Raising a lower bound with T1 and T2 operators, a few at a time: 5 electrons in 5 orbitals of H₂N···H···AlH₂ with H1 1.71 Å from N and 1.60 Å from Al

The reacting complex H₂N···H···AlH₂, with H1 1.71 Å from N and 1.60 Å from Al, in a straight line. Bond lengths in Å: N–H4 1.01. We keep 5 electrons in 5 atom-centred combinations of ROHF/6-31G* orbitals of the doublet, and freeze the other 20. They are 1 = sp(N→H4), 2 = s(H4), 3 = s(H1), 4 = sp(Al→H1), 5 = p(N).

Let a_p and b_p remove an up and a down electron from orbital p, and E_pq = a_p†a_q + b_p†b_q. Then H = Σ h_pq E_pq + ½ Σ (pq|rs) (E_pq E_rs − δ_qr E_ps) is defined by these rounded integrals, with h_pq = h_qp and (pq|rs) = (qp|rs) = (rs|pq). Any others are set to zero. That can drop small repulsion integrals, apart from their mean field, which we add to h. With that and the rounding, this H is only a model of the active space. Energies are in millihartree.
h11 = −2391, h22 = −1739, h33 = −1692, h44 = −1101, h55 = −2128, h12 = −463, h13 = −3, h14 = −22, h15 = −60, h23 = −11, h24 = −25, h25 = −20, h34 = −302, h35 = −93, h45 = −17
(11|11) = 937, (11|22) = 526, (11|33) = 289, (11|44) = 183, (11|55) = 695, (22|22) = 798, (22|33) = 224, (22|44) = 159, (22|55) = 404, (33|33) = 817, (33|44) = 370, (33|55) = 322, (44|44) = 388, (44|55) = 193, (55|55) = 694
(12|12) = 17, (15|15) = 69, (25|25) = 6, (34|34) = 14, (35|35) = 5
(11|12) = 4, (11|14) = 8, (11|23) = −2, (11|24) = 2, (11|25) = 4, (11|34) = 3, (11|35) = −16, (11|45) = 11, (22|12) = 35, (22|14) = 5, (22|23) = −2, (22|25) = −3, (22|34) = 5, (22|35) = −4, (22|45) = 5, (33|13) = −3, (33|15) = 20, (33|23) = −5, (33|25) = 11, (33|34) = 6, (44|13) = −2, (44|15) = 8, (44|23) = −2, (44|24) = −4, (44|25) = 5, (44|34) = 23, (44|35) = −3, (44|45) = −5, (55|12) = −11, (55|13) = 3, (55|14) = 4, (55|15) = 8, (55|24) = 3, (55|25) = 6, (55|34) = 2, (55|35) = −10, (55|45) = 12
(12|15) = 2, (13|15) = −4, (15|25) = 4, (15|35) = 3, (15|45) = 4

E₀ is the lowest energy of this finite-basis H for 5 electrons with total spin 1/2. ⟨H⟩ is linear in the moments γ_pq = ⟨E_pq⟩ and Γ(pq|rs) = ⟨E_pq E_rs⟩ − δ_qr γ_ps, the spin-free one- and two-electron reduced density matrices (RDMs). As H is real, we can take the state to be real, with γ_pq = γ_qp and Γ(pq|rs) = Γ(rs|pq) = Γ(qp|sr). Minimizing ⟨H⟩ over all values of the moments that meet a chosen set of necessary conditions is a semidefinite program, and gives a lower bound (the variational 2-RDM method, or bootstrap).

Our operators are the excitations E_pq, the triplet excitations M_pq = √6 b_p†a_q, the singlet pairs S_pq = b_q a_p + b_p a_q, the triplet pairs T_pq = √6 a_q a_p, the hole pairs S† and T†, and c_p = √2 a_p and c†. The square roots only clear fractions. Averaging a state over all directions of its spin leaves γ and Γ unchanged, so we always do so, for trial states too. Then γ and Γ determine the averages of our operators' products, through ⟨a_p†a_q⟩ = γ_pq/2, ⟨a_p†b_r†b_s a_q⟩ = [2Γ(pq|rs) + Γ(ps|rq)]/6 and ⟨a_p†a_r†a_s a_q⟩ = [Γ(pq|rs) − Γ(ps|rq)]/6, and the same with a and b exchanged.

The N-representability conditions that we impose are:
- Sum rules, two for the number of electrons and one for the total spin: Σ γ_pp = 5, Σ_r Γ(pq|rr) = 4γ_pq and Σ Γ(pq|qp) = −4.
- The square O†O has ⟨O†O⟩ ≥ 0 for every real combination O of the operators in a chosen basis, so that their moment matrix ⟨A†B⟩ is positive semidefinite. It has a block for each type of operator, and the constant 1 counts as type E. Complete blocks give the P (S, T), Q (S†, T†) and G (E, M) conditions.

For a cubic operator O, the three-body terms cancel in the anticommutator {O†, O} = O†O + OO†, which we take as its square. So ⟨{O†, O}⟩ ≥ 0 is one more condition on the same moments (Erdahl). Cubic operators in the basis get blocks of their own, with entries ⟨{A†, B}⟩. The blocks Ec and Ma hold the products E_pq c_r (spin 1/2) and M_pq a_r (spin 3/2), and if complete they give the T2 condition. Sc and Ta hold S_pq c_r (spin 1/2) and T_pq a_r (spin 3/2), and give T1. Not all are independent, as S_pq c_r + S_qr c_p + S_rp c_q = 0. As in the T2′ condition, block Ec can also take linear operators L′ and L″, through ⟨(O + L′)†(O + L′) + (O + L″)(O + L″)†⟩ ≥ 0. We still write this as ⟨{O†, O}⟩, counting L′ and L″ among O's terms and marking them, as in c1′ and c1″.

This H is small enough to diagonalize, so we do that first. To make a trial state, we take the main kets of the exact lowest state, and optimize and round their amplitudes. This trial state, which we don't normalize, gives an upper bound. In its kets, pq creates the singlet pair a_p†b_q† + a_q†b_p†, pp creates a_p†b_p†, and a lone p creates a_p†.
ψ = 500|11 34 5⟩ + 496|11 33 5⟩ + 494|12 33 5⟩ + 488|12 34 5⟩ + 379|11 44 5⟩ + 358|12 44 5⟩ + 313|22 33 5⟩ + 301|22 34 5⟩ + 216|22 44 5⟩ − 159|12 55 3⟩ − 151|12 55 4⟩ − 144|11 55 3⟩ − 142|11 55 4⟩ − 118|22 55 3⟩ − 108|22 55 4⟩ − 103|11 33 4⟩ − 82|12 33 4⟩ + 80|11 44 3⟩ − 65|11 35 4⟩ + 61|12 44 3⟩ − 60|12 35 4⟩ − 44|22 33 4⟩ − 37|22 35 4⟩ + 35|15 34 2⟩ + 34|15 33 2⟩ + 32|22 44 3⟩ − 25|11 33 2⟩ − 24|11 34 2⟩ + 24|15 44 2⟩ + 20|11 23 5⟩ − 18|13 22 5⟩ + 16|11 24 5⟩ − 15|11 44 2⟩ − 15|14 22 5⟩ + 15|22 33 1⟩ + 13|22 34 1⟩ − 9|13 44 5⟩ − 9|44 55 1⟩ + 8|22 44 1⟩ − 8|23 44 5⟩ − 8|34 55 1⟩ − 8|34 55 2⟩ − 8|44 55 2⟩ + 7|11 25 3⟩ + 6|11 25 4⟩ − 6|15 22 3⟩ + 6|33 55 4⟩ − 5|13 55 2⟩ + 4|11 22 3⟩ − 4|14 55 2⟩ − 4|15 22 4⟩ + 4|24 33 5⟩ − 4|44 55 3⟩ + 3|14 33 5⟩
Its energy is U ≈ −6969.340, and its correlation energy, counted from the determinant of its most occupied natural orbitals, is 30. The orbitals hold 1.20, 0.80, 1.10, 0.86 and 1.04 electrons. By the gap we mean U minus the lower bound, and by a gain or loss a rise or fall of the lower bound. We also use E₀ to judge our progress and decide when to stop.

We start with every linear and quadratic operator in the basis. The bound is then −6973.39.

At each step we look for single operators or small groups that would rule out the current minimizer, and shortlist them, mainly by cheap estimates that use ψ. We try each candidate by solving again, and keep the one that raises the bound most per operator. Those that we show or work through are picked afterwards: the winner, and a sample that favours large gains and violations. Choices are made before rounding, and ties or very near ties are broken arbitrarily. Gains, losses and computed bounds follow from the rounded gaps, so a very small gain or loss shows as zero. Moments, matrix entries, weights and other diagnostics are each rounded from unrounded values, so they can disagree in the last digits, or show as zero when small. Numbers are computed in floating point unless they are called proved. Proved bounds are rounded outwards, and the windows between them come from the printed numbers, as do percentages. By the minimizer we mean the optimal moments, taken near their analytic centre if they aren't unique.

The dual solution is a certificate: it writes ⟨H⟩ as the bound plus nonnegative terms, such as weighted squares. A term's slack is its value in ψ, so the slacks add up to the gap and show where the bound, or ψ, falls short. In a tight certificate, an operator's square can therefore have a large weight only if the operator nearly annihilates ψ. A certificate's split into squares isn't unique, so squares that we quote in different places can come from different splits. In tables, O combines the new operators, and perhaps some already in the basis, so that its square has a negative average at the minimizer.

Step 1. The gap is 4.05. We try 22 candidates, and show 7.
Slack in each block or other part of the certificate, leaving out any that rounds to zero: E 1.68, M 1.01, S 0.31, S† 0.46, T 0.34, T† 0.25.
Terms with most slack, taking at most one from each block: the square of E15 − 0.8 E51 + 0.64 E52 + 0.59 E25 + … with weight 31 has 0.9; the square of M12 + 0.79 M22 − 0.57 M44 − 0.56 M34 + … with weight 52 has 0.42; the square of T12† − 0.13 T34† − 0.09 T35† − 0.03 T45† + … with weight 54 has 0.25.
The off-diagonal moments that lower the minimizer's energy most, relative to ψ, are Γ(15|51) = −0.705 (−0.671 in ψ; coefficient 69 in ⟨H⟩, counting every term with this moment), γ35 = 0.266 (0.255 in ψ; coefficient −186 in ⟨H⟩), Γ(11|35) = 0.317 (0.303 in ψ; coefficient −32 in ⟨H⟩) and Γ(15|15) = −0.007 (−0.001 in ψ; coefficient 69 in ⟨H⟩).
add | O | ⟨{O†, O}⟩ | in ψ | gain
E51c2, E52c1 | E51c2 − 0.7 E52c1 | −0.029 | 0.016 | 0.31
M11a2, M52a5 | M11a2 + 0.07 M52a5 | −0.011 | 0.0078 | 0.76
S12c5, S25c1 | S25c1 + 0.6 S12c5 | −0.012 | 0.0065 | 0.48
S15c2, S25c1 | S15c2 − 0.7 S25c1 | −0.036 | 0.012 | 0.48
T12a4, T34a5 | T12a4 + 0.7 T34a5 | −0.0038 | 0.0046 | 0.03
T12a5 | T12a5 | −0.0010 | 0.0013 | 0.00
T12a5, T13a4, T24a5 | T13a4 − 0.9 T12a5 + 0.3 T24a5 | −0.013 | 0.0052 | 0.07
We keep M11a2 and M52a5.

Step 2. The gap is 3.29. We try 38 candidates, and show 11.
(a) The minimizer has Γ(15|51) = −0.694 (−0.671 in ψ; coefficient 69 in ⟨H⟩) and Γ(12|22) = 0.3623 (0.3639 in ψ; coefficient 70 in ⟨H⟩). For A = M11a2, B = M21a2 and C = M52a5,
⟨{A†, A}⟩ = 3γ11 − 3Γ(11|11) − Γ(11|22) − 2Γ(12|21) = 0.00906
⟨{A†, B}⟩ = 3γ12 − 3Γ(11|12) − 3Γ(12|22) = 0.0004, ⟨{B†, B}⟩ = 3γ22 − Γ(11|22) − 2Γ(12|21) − 3Γ(22|22) = 0.0082
⟨{A†, C}⟩ = Γ(11|55) + 2Γ(15|51) = −0.1549, ⟨{B†, C}⟩ = Γ(12|55) + 2Γ(15|52) = 0.031, ⟨{C†, C}⟩ = 3γ55 − Γ(22|55) − 2Γ(25|52) − 3Γ(55|55) = 2.65
So O = A − 0.3B + 0.06C has ⟨{O†, O}⟩ = −0.00061, against 0.0075 in ψ.
Adding M21a2 gains 0.02.
(b) The minimizer has Γ(35|53) = −0.423 (−0.447 in ψ; coefficient 5 in ⟨H⟩). For A = T34a5,
⟨{A†, A}⟩ = 6 − 3γ33 − 3γ44 − 3γ55 + Γ(33|44) + Γ(33|55) − Γ(34|43) − Γ(35|53) + Γ(44|55) − Γ(45|54) = −0.0019
So O = A has ⟨{O†, O}⟩ = −0.0019, against 0.00072 in ψ.
Adding T34a5 gains 0.01.
(c) The minimizer has Γ(15|51) = −0.694 (−0.671 in ψ; coefficient 69 in ⟨H⟩). For A = M11a2, B = M52a5 and C = M21a4,
⟨{A†, A}⟩ = 3γ11 − 3Γ(11|11) − Γ(11|22) − 2Γ(12|21) = 0.0091
⟨{A†, B}⟩ = Γ(11|55) + 2Γ(15|51) = −0.155, ⟨{B†, B}⟩ = 3γ55 − Γ(22|55) − 2Γ(25|52) − 3Γ(55|55) = 2.65
⟨{A†, C}⟩ = −3Γ(12|42) = −0.050, ⟨{B†, C}⟩ = 0, ⟨{C†, C}⟩ = 3γ22 − 2Γ(11|22) + Γ(11|44) − Γ(12|21) − Γ(14|41) − 2Γ(22|44) − Γ(24|42) = 1.26
So O = A + 0.06B + 0.04C has ⟨{O†, O}⟩ = −0.0019, against 0.0059 in ψ.
Adding M21a4 gains 0.16.
Gains from other candidates: E51c2 and E52c1 → 0.07; M11a3 → 0.13; M12a4 → 0.08; M22a4 → 0.04; M22a5 → 0.09; M51a5 → 0.04; S12c5 and S15c2 → 0.19; S15c2 and S25c1 → 0.19.
We keep M21a4, which takes two electrons from sp(N→H4) and sp(Al→H1) and puts one into s(H4). The new certificate has M21a4 in the square of M11a2 + 0.06 M52a5 + 0.03 M21a4, with weight 121.

Step 3. The gap is 3.13. We try 32 candidates, and show 6.
Gains from some candidates: M11a4 → 0.03; M11a5 → 0.13; M22a5 → 0.12; M41a2 → 0.01; S15c2 and S25c1 → 0.18; T12a4 and T34a5 → 0.05.
A larger group can help where its members can't. So when progress is slow, we may also add many of a block's operators at once, and repeatedly drop those that the certificate needs least. Of the groups along the way that are small enough for one step (never over 14) and keep over 15% of the gain that the pruning starts with, we take the one that gains most per operator. Blocks that are hardly violated or lack fewer than four operators are left out. A dash means that the operators added gain too little to be worth pruning, or that pruning left no such group. In block Ec the pruning starts from only 64 of the missing operators.
block | lowest eigenvalue if complete | missing operators | gain from all | group left by pruning | its gain | per operator
Ec | −0.029 | 135 | 3.01 | E11c5, E15c1, E22c5, E25c2, E33c4, E33c5, E35c3, E44c5, E45c4, E55c4, E55c5, c3′, c4′, c3″ | 0.67 | 0.048
Ma | −0.017 | 47 | 1.60 | M11a5, M22a5, M33a5, M43a4, M43a5, M44a5, M53a4, M54a5 | 0.63 | 0.079
Sc | −0.029 | 50 | 2.46 | S15c2, S25c1, S33c4, S35c4, S44c3, S45c3 | 0.66 | 0.11
Ta | −0.011 | 10 | 0.18 | – | – | –
We keep M11a5, which takes two electrons from sp(N→H4) and p(N) and puts one into sp(N→H4).

Step 4. The gap is 3.00. We try 54 candidates, and show 5.
Slack by part: E 1.19, M 0.60, S 0.19, S† 0.29, T 0.09, Ma 0.64.
Terms with most slack: the square of M11a2 + 0.06 M52a5 + 0.03 M21a4 + … with weight 127 has 0.6; the square of E15 − 0.74 E51 + 0.62 E25 + 0.6 E52 + … with weight 23 has 0.6.
Off the diagonal, the energy is lowered most by γ35 = 0.267 (0.255 in ψ; coefficient −186 in ⟨H⟩), Γ(15|51) = −0.696 (−0.671 in ψ; coefficient 69 in ⟨H⟩) and Γ(11|35) = 0.319 (0.303 in ψ; coefficient −32 in ⟨H⟩).
Gains from some candidates: E51c2 and E52c1 → 0.08; M21a2 → 0.05; S12c5 and S15c2 → 0.17; S15c2 and S25c1 → 0.17; T12a4 and T34a5 → 0.05.
We again add many operators at once and prune them. In block Ec the pruning starts from only 64 of the missing operators.
block | lowest eigenvalue if complete | missing operators | gain from all | group left by pruning | its gain | per operator
Ec | −0.030 | 135 | 2.88 | E11c5, E15c1, E22c5, E25c2, E33c4, E33c5, E35c3, E44c5, E45c4, E55c4, E55c5, c3′, c4′, c3″ | 0.62 | 0.044
Ma | −0.018 | 46 | 1.47 | M11a4, M22a4, M22a5, M31a2, M33a5, M43a4, M43a5, M44a5, M53a4, M54a5 | 0.73 | 0.073
Sc | −0.030 | 50 | 2.33 | S15c2, S25c1, S33c4, S35c4, S44c3, S45c3 | 0.61 | 0.10
Ta | −0.012 | 10 | 0.18 | – | – | –
We keep S15c2, S25c1, S33c4, S35c4, S44c3 and S45c3.

Step 5. The gap is 2.390. We try 50 candidates, and show 9.
The minimizer has Γ(45|54) = −0.542 (−0.528 in ψ; coefficient 0 in ⟨H⟩). For A = S45c3, B = S35c4 and C = S24c1,
⟨{A†, A}⟩ = 4 − 2γ33 − 2γ44 − 2γ55 + Γ(33|44) + Γ(33|55) + 2Γ(44|55) + 2Γ(45|54) = 0.3424
⟨{A†, B}⟩ = −2 + γ33 + γ44 + γ55 − Γ(33|55) + Γ(34|43) − Γ(35|53) − Γ(44|55) − Γ(45|54) = 0.5232, ⟨{B†, B}⟩ = 4 − 2γ33 − 2γ44 − 2γ55 + Γ(33|44) + 2Γ(33|55) + 2Γ(35|53) + Γ(44|55) = 0.8068
⟨{A†, C}⟩ = Γ(13|25) = 0.027, ⟨{B†, C}⟩ = −Γ(13|25) − Γ(15|23) = −0.045, ⟨{C†, C}⟩ = 4 − 2γ11 − 2γ22 − 2γ44 + Γ(11|22) + Γ(11|44) + 2Γ(22|44) + 2Γ(24|42) = 0.57
So O = A − 0.65B − 0.1C has ⟨{O†, O}⟩ = −0.0024, against 0.0089 in ψ.
Adding S24c1 gains 0.052.
Other candidates:
add | O | ⟨{O†, O}⟩ | in ψ | gain
M22a5 | M22a5 + 0.9 M11a5 | −0.011 | 0.0080 | 0.353
M51a5 | M11a2 + 0.06 M52a5 + 0.03 M21a4 + 0.02 M11a5 + 0.01 M51a5 | −0.00032 | 0.0049 | 0.028
S11c3 | S15c2 + 0.9 S45c3 − 0.7 S25c1 − 0.6 S35c4 + 0.07 S11c3 | −0.0040 | 0.015 | 0.057
S33c5, S44c5 | S45c3 + 0.7 S33c5 − 0.7 S44c5 − 0.4 S35c4 | −0.026 | 0.0028 | 0.044
S34c1 | S44c3 − 0.4 S33c4 + 0.33 S35c4 + 0.02 S34c1 | −0.00072 | 0.0015 | 0.021
S35c1 | S15c2 − 0.74 S25c1 + 0.03 S35c1 | −0.00083 | 0.0067 | 0.011
S55c3 | S44c3 − S55c3 + 0.7 S35c4 | −0.0091 | 0.0048 | 0.078
T12a5 | T12a5 | −0.0037 | 0.0013 | 0.152
We keep M22a5, which takes two electrons from s(H4) and p(N) and puts one into s(H4). To see why M22a5 and M11a5 go together, note that M22a5|12 34 5⟩ = −M11a5|12 34 5⟩ and M22a5|15 34 2⟩ = M11a5|12 34 5⟩. In ψ, |12 34 5⟩ and |15 34 2⟩ have amplitudes 488 and 35, so they cancel in M22a5 + 0.93 M11a5. Its square averages to 0.006 in ψ, against 1.6 for M22a5 alone. The new certificate has M22a5 in the square of M22a5 + 0.93 M11a5 + 0.26 M11a2 + 0.04 M52a5 + …, with weight 47.

Step 6. The gap is 2.037. We try 52 candidates, and show 5.
Gains from some candidates: M32a5 → 0.087; S33c5 and S44c5 → 0.051; S55c3 → 0.078; T13a4 and T34a5 → 0.058; T13a5 and T34a5 → 0.073.
We again add many operators at once and prune them. In block Ec the pruning starts from only 64 of the missing operators.
block | lowest eigenvalue if complete | missing operators | gain from all | group left by pruning | its gain | per operator
Ec | −0.023 | 135 | 1.922 | – | – | –
Ma | −0.020 | 45 | 0.930 | M13a5, M14a5, M33a5, M41a5, M42a5, M44a5, M53a5, M54a5 | 0.465 | 0.058
Sc | −0.027 | 44 | 1.371 | S13c2, S14c2, S22c1, S22c5, S23c1, S23c4, S24c1, S25c3, S33c2, S35c1, S35c2, S44c2, S55c2 | 0.511 | 0.039
Ta | −0.0072 | 10 | 0.410 | T12a5, T13a5, T34a5 | 0.281 | 0.094
We keep T12a5, T13a5 and T34a5.

Step 7. The gap is 1.756. We try 52 candidates, and show 12.
Terms with most slack: the square of E33 + 0.8 E44 − 0.25 E22 − 1.65 + … with weight 221 has 0.28; the square of S15c2 − 0.8 S25c1 + 0.48 S44c3 + 0.43 S35c4 + … with weight 53 has 0.14; the square of M22a5 + 0.94 M11a5 + 0.35 M11a2 + 0.04 M52a5 + … with weight 33 has 0.12.
(a) The minimizer has Γ(34|53) = 0.226 (0.214 in ψ; coefficient 0 in ⟨H⟩) and γ35 = 0.264 (0.255 in ψ; coefficient −186 in ⟨H⟩). For A = S55c3, B = S33c4 and C = S35c4,
⟨{A†, A}⟩ = 8 − 4γ33 − 8γ55 + 4Γ(33|55) + 4Γ(55|55) = 0.1336
⟨{A†, B}⟩ = −4Γ(35|45) = 0.021, ⟨{B†, B}⟩ = 8 − 8γ33 − 4γ44 + 4Γ(33|33) + 4Γ(33|44) = 0.130
⟨{A†, C}⟩ = 2γ45 + 2Γ(34|53) − 2Γ(45|55) = 0.306, ⟨{B†, C}⟩ = −4γ35 + 4Γ(33|35) + 2Γ(35|44) = −0.081, ⟨{C†, C}⟩ = 4 − 2γ33 − 2γ44 − 2γ55 + Γ(33|44) + 2Γ(33|55) + 2Γ(35|53) + Γ(44|55) = 0.785
So O = A − 0.4B − 0.4C has ⟨{O†, O}⟩ = −0.0075, against 0.0040 in ψ.
Adding S55c3 gains 0.169.
(b) The minimizer has Γ(25|52) = −0.358 (−0.362 in ψ; coefficient 6 in ⟨H⟩). For A = T12a5, B = T13a5 and C = T23a5,
⟨{A†, A}⟩ = 6 − 3γ11 − 3γ22 − 3γ55 + Γ(11|22) + Γ(11|55) − Γ(12|21) − Γ(15|51) + Γ(22|55) − Γ(25|52) = 0.0017
⟨{A†, B}⟩ = −3γ23 + Γ(11|23) − Γ(12|31) + Γ(23|55) − Γ(25|53) = 0.050, ⟨{B†, B}⟩ = 6 − 3γ11 − 3γ33 − 3γ55 + Γ(11|33) + Γ(11|55) − Γ(13|31) − Γ(15|51) + Γ(33|55) − Γ(35|53) = 1.41
⟨{A†, C}⟩ = 3γ13 + Γ(12|23) − Γ(13|22) − Γ(13|55) + Γ(15|53) = 0.046, ⟨{B†, C}⟩ = −3γ12 + Γ(12|33) + Γ(12|55) − Γ(13|32) − Γ(15|52) = 0.19, ⟨{C†, C}⟩ = 6 − 3γ22 − 3γ33 − 3γ55 + Γ(22|33) + Γ(22|55) − Γ(23|32) − Γ(25|52) + Γ(33|55) − Γ(35|53) = 1.26
So O = A − 0.03B − 0.03C has ⟨{O†, O}⟩ = −0.0013, against 0.00079 in ψ.
Adding T23a5 gains 0.053.
Gains from other candidates: M23a5 → 0.073; M32a5 → 0.081; S25c4 → 0.007; S33c2 → 0.019; S33c5 → 0.018; S33c5 and S44c5 → 0.071; T12a3 → 0.011; T12a4 → 0.006; T13a4 → 0.007; T14a5 → 0.046.
We keep S55c3, which takes three electrons from s(H1) and p(N). The new certificate has S55c3 in the square of S55c3 − 0.72 S35c4 + 0.54 S45c3 − 0.46 S33c4 + …, with weight 17.

Step 8. The gap is 1.587. We try 51 candidates, and show 6.
Slack by part: E 0.71, M 0.11, S 0.18, S† 0.21, Ma 0.09, Sc 0.23, Ta 0.06.
The minimizer has Γ(15|51) = −0.676 (−0.671 in ψ; coefficient 69 in ⟨H⟩). For A = S15c2, B = S25c1 and C = S45c2,
⟨{A†, A}⟩ = 4 − 2γ11 − 2γ22 − 2γ55 + Γ(11|22) + 2Γ(11|55) + 2Γ(15|51) + Γ(22|55) = 0.4477
⟨{A†, B}⟩ = −2 + γ11 + γ22 + γ55 − Γ(11|55) + Γ(12|21) − Γ(15|51) − Γ(22|55) − Γ(25|52) = 0.5566, ⟨{B†, B}⟩ = 4 − 2γ11 − 2γ22 − 2γ55 + Γ(11|22) + Γ(11|55) + 2Γ(22|55) + 2Γ(25|52) = 0.6934
⟨{A†, C}⟩ = −2γ14 + Γ(14|22) + 2Γ(14|55) + 2Γ(15|54) = −0.015, ⟨{B†, C}⟩ = γ14 + Γ(12|24) − Γ(14|55) − Γ(15|54) = 0.034, ⟨{C†, C}⟩ = 4 − 2γ22 − 2γ44 − 2γ55 + Γ(22|44) + Γ(22|55) + 2Γ(44|55) + 2Γ(45|54) = 0.79
So O = A − 0.8B + 0.05C has ⟨{O†, O}⟩ = −0.0013, against 0.0030 in ψ.
Adding S45c2 gains 0.023.
Other candidates:
add | O | ⟨{O†, O}⟩ | in ψ | gain
S13c2, S23c1 | S15c2 − 0.8 S13c2 − 0.8 S25c1 + 0.7 S23c1 | −0.035 | 0.014 | 0.046
S25c3 | S45c3 − 0.9 S15c2 + 0.7 S25c1 − 0.7 S35c4 + 0.07 S25c3 | −0.0037 | 0.0044 | 0.105
S44c5 | S33c4 − 0.6 S44c3 − 0.27 S45c3 + 0.22 S44c5 | −0.0038 | 0.0021 | 0.056
T14a5 | T12a5 + 0.7 T34a5 − 0.04 T14a5 | −0.0020 | 0.0011 | 0.064
T23a5 | T12a5 + 0.8 T34a5 − 0.04 T23a5 | −0.0023 | 0.00086 | 0.065
We keep S25c3, which takes three electrons from s(H4), s(H1) and p(N).

Step 9. The gap is 1.482. We try 52 candidates, and show 7.
(a) The minimizer has Γ(13|25) = 0.015 (0.002 in ψ; coefficient 0 in ⟨H⟩) and Γ(35|53) = −0.440 (−0.447 in ψ; coefficient 5 in ⟨H⟩). For A = T34a5 and B = T12a4,
⟨{A†, A}⟩ = 6 − 3γ33 − 3γ44 − 3γ55 + Γ(33|44) + Γ(33|55) − Γ(34|43) − Γ(35|53) + Γ(44|55) − Γ(45|54) = 0.0011
⟨{A†, B}⟩ = −Γ(13|25) + Γ(15|23) = −0.0033, ⟨{B†, B}⟩ = 6 − 3γ11 − 3γ22 − 3γ44 + Γ(11|22) + Γ(11|44) − Γ(12|21) − Γ(14|41) + Γ(22|44) − Γ(24|42) = 0.0048
So O = A + 0.6B has ⟨{O†, O}⟩ = −0.0011, against 0.0019 in ψ.
Adding T12a4 gains 0.065.
(b) The minimizer has Γ(11|35) = 0.313 (0.303 in ψ; coefficient −32 in ⟨H⟩) and Γ(13|51) = −0.141 (−0.147 in ψ; coefficient −8 in ⟨H⟩). For A = S15c2, B = S13c2, C = S25c1 and D = S23c1,
⟨{A†, A}⟩ = 4 − 2γ11 − 2γ22 − 2γ55 + Γ(11|22) + 2Γ(11|55) + 2Γ(15|51) + Γ(22|55) = 0.448
⟨{A†, B}⟩ = −2γ35 + 2Γ(11|35) + 2Γ(13|51) + Γ(22|35) = 0.032, ⟨{B†, B}⟩ = 4 − 2γ11 − 2γ22 − 2γ33 + Γ(11|22) + 2Γ(11|33) + 2Γ(13|31) + Γ(22|33) = 0.577
⟨{A†, C}⟩ = −2 + γ11 + γ22 + γ55 − Γ(11|55) + Γ(12|21) − Γ(15|51) − Γ(22|55) − Γ(25|52) = 0.557, ⟨{B†, C}⟩ = γ35 − Γ(11|35) − Γ(13|51) − Γ(22|35) − Γ(23|52) = −0.007, ⟨{C†, C}⟩ = 4 − 2γ11 − 2γ22 − 2γ55 + Γ(11|22) + Γ(11|55) + 2Γ(22|55) + 2Γ(25|52) = 0.694
⟨{A†, D}⟩ = γ35 − Γ(11|35) − Γ(13|51) − Γ(22|35) − Γ(23|52) = −0.007, ⟨{B†, D}⟩ = −2 + γ11 + γ22 + γ33 − Γ(11|33) + Γ(12|21) − Γ(13|31) − Γ(22|33) − Γ(23|32) = 0.561, ⟨{C†, D}⟩ = −2γ35 + Γ(11|35) + 2Γ(22|35) + 2Γ(23|52) = −0.017, ⟨{D†, D}⟩ = 4 − 2γ11 − 2γ22 − 2γ33 + Γ(11|22) + Γ(11|33) + 2Γ(22|33) + 2Γ(23|32) = 0.557
So O = A − 0.8B − 0.8C + 0.7D has ⟨{O†, O}⟩ = −0.036, against 0.014 in ψ.
Adding S13c2 and S23c1 gains 0.044, and separately they gain 0.042 and 0.000.
Gains from other candidates: M24a5 → 0.009; M41a5 → 0.043; S25c4 and S55c4 → 0.110; S33c5 → 0.062; T12a3 → 0.013.
We keep T12a4, which takes three electrons from sp(N→H4), s(H4) and sp(Al→H1).

Step 10. The gap is 1.417. We try 50 candidates, and show 6.
add | O | ⟨{O†, O}⟩ | in ψ | gain
M21a2 | M22a5 + 0.94 M11a5 + 0.9 M11a2 + 0.4 M21a2 + 0.07 M52a5 | −0.0016 | 0.0066 | 0.017
M41a5 | M22a5 + 0.94 M11a5 + 0.5 M11a2 + 0.05 M52a5 + 0.03 M41a5 | −0.0015 | 0.0031 | 0.033
S33c2 | S44c3 + 0.5 S45c3 − 0.4 S33c4 + 0.04 S33c2 | −0.0013 | 0.0023 | 0.046
S33c5, S44c5 | S45c3 + 0.7 S33c5 − 0.7 S44c5 − 0.4 S35c4 | −0.025 | 0.0028 | 0.080
S34c1 | S44c3 − 0.4 S33c4 + 0.33 S35c4 + 0.02 S34c1 | −0.00070 | 0.0015 | 0.026
T24a5 | T34a5 + 0.08 T24a5 − 0.05 T13a5 | −0.0013 | 0.0013 | 0.088
We keep T24a5, which takes three electrons from s(H4), sp(Al→H1) and p(N). Note that T34a5|13 44 5⟩ = T24a5|12 44 5⟩. These kets have amplitudes −9 and 358 in ψ, so they cancel in T34a5 + 0.025 T24a5. Its square averages to 0.00023 in ψ, against 0.00072 for T34a5 alone. The new certificate has T24a5 in the square of T34a5 + 0.29 T12a4 − 0.25 T12a5 + 0.03 T24a5, with weight 116, and its cross terms with T24a5 supply −20 of the coefficient −22 of γ23 in ⟨H⟩.

Steps 11 and 12, showing only what we keep:
step | gap | add | O | ⟨{O†, O}⟩ | in ψ | gain
11 | 1.329 | S33c5 | S33c4 − 0.4 S44c3 + 0.24 S33c5 | −0.0025 | 0.0017 | 0.071
12 | 1.258 | T23a5 | T12a5 − 0.03 T23a5 − 0.03 T24a5 | −0.00046 | 0.00034 | 0.043

Step 13. The gap is 1.215. We try 68 candidates, and show 5.
Terms with most slack: the square of E11 + 0.75 E33 + 0.63 E44 − 2.46 + … with weight 223 has 0.20; the square of S15c2 − 0.79 S25c1 + 0.68 S35c4 − 0.64 S45c3 + … with weight 57 has 0.13.
Gains from some candidates: M31a2 and M51a2 → 0.007; S11c5 and S22c5 → 0.032; S13c2 and S45c2 → 0.057; T13a4 → 0.011; T13a4 and T14a5 → 0.041.
We again add many operators at once and prune them. In block Ec the pruning starts from only 64 of the missing operators.
block | lowest eigenvalue if complete | missing operators | gain from all | group left by pruning | its gain | per operator
Ec | −0.029 | 135 | 1.100 | – | – | –
Ma | −0.016 | 45 | 0.330 | – | – | –
Sc | −0.025 | 41 | 0.708 | S33c1, S33c2, S34c1, S35c1, S44c1, S44c2, S55c1, S55c2 | 0.250 | 0.031
Ta | −0.012 | 4 | 0.048 | – | – | –
We keep S33c1, S33c2, S34c1, S35c1, S44c1, S44c2, S55c1 and S55c2.

At step 12 we also tried adding many operators at once and pruning them, but got no better small group. With 28 operators added, the bound is −6970.305 and the gap is 0.965. We stop here to keep the program small.

Gains from completing one block: Ec → 0.850; Ma → 0.248; Sc → 0.458; Ta → 0.029.
Completing every cubic block would leave a gap of 0.112.

To see which of the first 12 choices still matter, we take each out of the final basis in turn:
operators | gain when added | loss if removed now
M11a2, M52a5 | 0.76 | 0.000
M21a4 | 0.16 | 0.000
M11a5 | 0.13 | 0.000
S15c2, S25c1, S33c4, S35c4, S44c3, S45c3 | 0.61 | 1.833
M22a5 | 0.353 | 0.000
T12a5, T13a5, T34a5 | 0.281 | 0.614
S55c3 | 0.169 | 0.339
S25c3 | 0.105 | 0.020
T12a4 | 0.065 | 0.062
T24a5 | 0.088 | 0.018
S33c5 | 0.071 | 0.084
T23a5 | 0.043 | 0.056

The sum-of-squares certificate for the conditions that we chose, rounded to rational numbers and verified in exact arithmetic, proves E₀ ≥ −6970.305. These are some of its main squares:
weight | operator | slack
508 | E22 + 0.44 E12 + 0.3 E44 − 1.73 + … | 0.07
232 | E11 − 0.52 E12 + 0.33 E21 − 1.02 + … | 0.06
66 | S15c2 − 0.8 S25c1 − 0.46 S45c3 + 0.45 S35c4 + … | 0.13
19 | S33c4 − 0.76 S44c3 − 0.44 S45c3 + 0.2 S33c5 + … | 0.04
11 | S44c1 + 0.99 S55c2 − 0.88 S33c1 + 0.8 S55c1 + … | 0.14
10 | S55c3 − 0.76 S35c4 − 0.65 S44c3 + 0.22 S45c3 + … | 0.02
The operator E11 − 1.2 E12 takes an electron from the antibonding combination of sp(N→H4) and s(H4), φ1 − 1.2φ2 (where φ_p is orbital p), which holds only 0.02 electrons. So its square averages to only 0.058 in ψ, against 1.8 for E11 alone.
Note that S15c2|12 34 5⟩ = S25c1|12 34 5⟩ and S15c2|15 34 2⟩ = −2 S25c1|12 34 5⟩. In ψ, |12 34 5⟩ and |15 34 2⟩ have amplitudes 488 and 35, so they cancel in S15c2 − 0.86 S25c1. Its square averages to 0.0034 in ψ, against 0.46 for S15c2 alone.
Note that S44c1|11 44 5⟩ = S33c1|11 33 5⟩. These kets have amplitudes 379 and 496 in ψ, so they cancel in S44c1 − 0.76 S33c1. Its square averages to 0.36 in ψ, against 1.6 for S44c1 alone.

With the trial state, we have proved −6970.305 ≤ E₀ ≤ −6969.339, a window of 0.966, or 3.2% of ψ's correlation energy. Our earlier diagonalization gave E₀ ≈ −6969.404, so the lower bound is off by 0.901 and the upper by 0.065.